Quantum Max Cut on a ring of 12 with third-neighbour bonds, with weights

On 12 qubits, hᵢⱼ = (1 − SWAPᵢⱼ)/2 projects on a singlet. Bound the top eigenvalue λ of Σ w hᵢⱼ over the 24 edges:
w = 2 on 1–2, 1–4, 2–11, 3–4, 3–6, 5–6, 5–8, 7–8, 7–10, 9–10, 9–12, 11–12
w = 1 on 1–10, 1–12, 2–3, 2–5, 3–12, 4–5, 4–7, 6–7, 6–9, 8–9, 8–11, 10–11

Bounds are rounded outwards (lower ones down, upper ones up). Percentages come from the printed bounds, and the share of λ that the matching achieves is rounded down.

Any state's score bounds λ from below. A maximum cut, {1,3,5,7,9,11} | {2,4,6,8,10,12}, takes every edge, and scores 36/2 as a product state. Singlets on the matching 1–4, 2–11, 3–6, 5–8, 7–10, 9–12 leave 1/4 on the other edges, and score 12 + 24/4 = 18.

From above, a star of d edges has Σh ≤ (d+1)/2, so the positive parts of 2⟨h⟩ − 1 form a fractional matching. Its dual, yᵢ + yⱼ ≥ w with y = 2 on {1,3,5,7,9,11} (0 elsewhere), gives λ ≤ (36 + 12)/2 = 24.

Squares of Hermitian operators are nonnegative, and expand by h² = h and {hᵢⱼ, hᵢₖ} = (hᵢⱼ + hᵢₖ − hⱼₖ)/2. Images are under the 12 symmetries generated by (1 2)(3 12)(4 11)(5 10)(6 9)(7 8) and (1 3 5 7 9 11)(2 4 6 8 10 12).
  (4 − 2(h₁,₂ + h₁,₄) − (h₁,₁₀ + h₁,₁₂))² = 16 − 8(h₁,₂ + h₁,₄) − 4.5(h₁,₁₀ + h₁,₁₂) − 2h₂,₄ − (h₂,₁₀ + h₂,₁₂ + h₄,₁₀ + h₄,₁₂) − 0.5h₁₀,₁₂, weight 5, 12 images
  (9 − 5(h₁,₂ + h₁,₄) − 2(h₁,₁₀ + h₁,₁₂))² = 81 − 42.5(h₁,₂ + h₁,₄) − 20(h₁,₁₀ + h₁,₁₂) − 12.5h₂,₄ − 5(h₂,₁₀ + h₂,₁₂ + h₄,₁₀ + h₄,₁₂) − 2h₁₀,₁₂, weight 2, 12 images
The weighted sum is ≥ 0, with constant 12×5×16 + 12×2×81 = 2904. Dropping non-edges, each coefficient of −h should reach 125w:
  1–2, 3–4, 5–6, 7–8, 9–10, 11–12: 2×5×8 + 2×2×42.5 = 250
  1–4, 2–11, 3–6, 5–8, 7–10, 9–12: 2×5×8 + 2×2×42.5 = 250
  1–10, 2–5, 3–12, 4–7, 6–9, 8–11: 2×5×4.5 + 2×2×20 = 125
  1–12, 2–3, 4–5, 6–7, 8–9, 10–11: 2×5×4.5 + 2×2×20 = 125
So λ ≤ 2904/125 = 23.232.

Diagonalization certifies 22.3589 ≤ λ ≤ 22.3590. Measured from the lower end, the stars are 7.3% off and these squares 3.9%. At level k of a hierarchy, a semidefinite program finds the best sum of squares of degree-k polynomials in Paulis or swaps:
  Pauli level 1 (9 moments): λ ≤ 36.0001, 61% off
  swap level 1 (159 moments): λ ≤ 22.5234, 0.74% off
  Pauli level 2 (159 moments, 0.1 s): λ ≤ 22.4462, 0.39% off

Uncertified ⟨h⟩ at swap level 1 (in brackets, the top eigenstate), for one edge of each symmetry class: 0.69 (0.68) on 1–2, 0.67 (0.66) on 1–4, 0.51 (0.51) on 1–10, 0.52 (0.54) on 1–12.

Total spin 6 scores 0. For each lower total spin S, the top eigenvalue, and its bound from swap level 1 with ⟨hS²⟩ = S(S+1)⟨h⟩ imposed:
  S = 5, irrep [11,1], dimension 12 − 1 = 11: 6; bound 6.004
  S = 4, irrep [10,2], dimension 66 − 12 = 54: 11.260; bound 11.589
  S = 3, irrep [9,3], dimension 220 − 66 = 154: 15.610; bound 16.063
  S = 2, irrep [8,4], dimension 495 − 220 = 275: 18.958; bound 19.306
  S = 1, irrep [7,5], dimension 792 − 495 = 297: 21.205; bound 21.451
  S = 0, irrep [6,6], dimension 924 − 792 = 132: 22.359; bound 22.524
Only S = 0 has a bound reaching λ.

By the printed squares alone, the matching achieves 18/23.232 ≥ 77.4% of λ.